Is there a gap in a qutrit chain with the moves 01 ↔ 21, 02 ↔ 11 and 10 ↔ 12?

Each site of an infinite chain has the states |0⟩, |1⟩, |2⟩, and H = Σhᵢ, where hᵢ acts on 2 consecutive sites as P₁ + P₂ + P₃ + (1/2)P₄, with orthogonal projectors on
P₁: 3|01⟩ − |21⟩
P₂: 3|02⟩ − 2|11⟩
P₃: 2|10⟩ − |12⟩
P₄: |22⟩
Bound Δ, the infimum of the positive spectrum over all finite defects and domain walls between zero-energy states.

All bounds are rounded outwards (lower ones down, upper ones up). The percentage width comes from the printed bounds, as does the percentage after “at least”, which is rounded down.

Up to period 3, the repeating pattern on which no term acts is 0.

Upper bounds. H maps a finite defect in such patterns only to other shapes and positions of it, and any positive level among these is at least Δ. A search of hundreds of defects for low levels gave this example:
- …000 1 000… reaches more than 1000 shapes. Keeping 3, 10, 40, 200, 1000 of them, always adding the narrowest neighbour (widths up to 2, 4, 5, 7, 9), and minimizing ⟨H²⟩/⟨H⟩, which ignores zero modes, gives Δ ≤ 0.992, 0.473, 0.396, 0.372, 0.371.

On 3 sites, h₁+h₂ splits the strings on which it acts into connected classes:
001 021 102 111 122: [[117,−39,0,0,0], [−39,103,0,−60,0], [0,0,194,−60,−52], [0,−60,−60,80,0], [0,0,−52,0,91]]/130, eigenvalues 0.0786, 0.535, 0.790, 1.25, …
002 011 202 211: [[90,−60,0,0], [−60,157,0,−39], [0,0,90,−60], [0,−39,−60,53]]/130, characteristic polynomial x(x − 1)(13x² − 26x + 9), eigenvalues 0, (13 − 2√13)/13, 1, (13 + 2√13)/13
010 012 210 212: [[17,−4,−3,0], [−4,11,0,−3], [−3,0,9,−4], [0,−3,−4,3]]/10, eigenvalues 0, 1 (×2), 2
020 022 110 112: [[90,0,−60,0], [0,155,0,−60], [−60,0,144,−52], [0,−60,−52,66]]/130, characteristic polynomial 1690x⁴ − 5915x³ + 6500x² − 2275x + 144, eigenvalues 0.0805, 0.504, 1.31, 1.61
100 120: [[4,−2], [−2,1]]/5, eigenvalues 0, 1
101 121: [[17,−7], [−7,3]]/10, characteristic polynomial 50x² − 100x + 1, eigenvalues (10 − 7√2)/10, (10 + 7√2)/10
201 221: [[9,−3], [−3,6]]/10, characteristic polynomial 20x² − 30x + 9, eigenvalues (15 − 3√5)/20, (15 + 3√5)/20
220: 1/2
222: 1

Lower bounds. Let εₘ be the least nonzero level of m consecutive terms with open ends. Terms more than 1 apart commute, so their products are ≥ 0, and ‖h‖ ≤ 1. Squaring the block and adding its translates, as Knabe did, then gives Δ ≥ (mεₘ − 1)/(m − 1), which no length below makes positive. More flexibly, a semidefinite program makes Σᵢⱼhᵢhⱼ/(m − |i − j|) − γΣhᵢ/m + Y⊗1 − 1⊗Y ≥ 0 on the block, where Y acts on the excited states of m − 1 terms, within each class of strings that they connect. Over all translates Y cancels and only distant products are missing, so H² ≥ γH and Δ ≥ γ.
m | largest matrix | εₘ ≥ | in the class of | unknowns in Y | γ | seconds
2 | 5 | 0.0100 | 101 | 4 | fails (≈ −0.50) | 0.01
3 | 12 | 0.00752 | 1002 | 46 | 0.0214 | 0.06
4 | 29 | 0.00752 | 01002 | 307 | 0.0320 | 0.1
5 | 70 | 0.0100 | 010100 | 1837 | 0.0442 | 2
6 | 169 | 0.0100 | 0101000 | – | not run | 0.1

What mattered at m = 5. Each version of that inequality is limited by a worst block state (uncertified), whose products at distance 0, 1, … add up to about the best γ, in units of its energy. With Y = 0 it has 25, 50, 25, ≈0, ≈0% of its energy on successive terms (averaged over degenerate states), whereas Y forces equal shares.
version | % of its energy in the leading parts of h | products by distance | γ
Y = 0 | P₁: 50, P₃: 50 | 1.000, −1.237, ≈0, ≈0, ≈0 | none
no products beyond distance 1 | P₂: 44, P₃: 30, P₄: 22, P₁: 4 | 0.891, −0.983 | none
full | P₁: 50, P₃: 50 | 1.0000, −0.9845, 0.0101, 0.0123, 0.0064 | 0.0442

So 0.0442 ≤ Δ ≤ 0.371, a width of 88% of the upper bound. The level ε₆ ≤ 0.0101, with 25, 50, 25, ≈0, ≈0, ≈0% of its energy on successive terms (averaged over its degenerate states), lies at least 77% below Δ: the ends put it inside the bulk gap.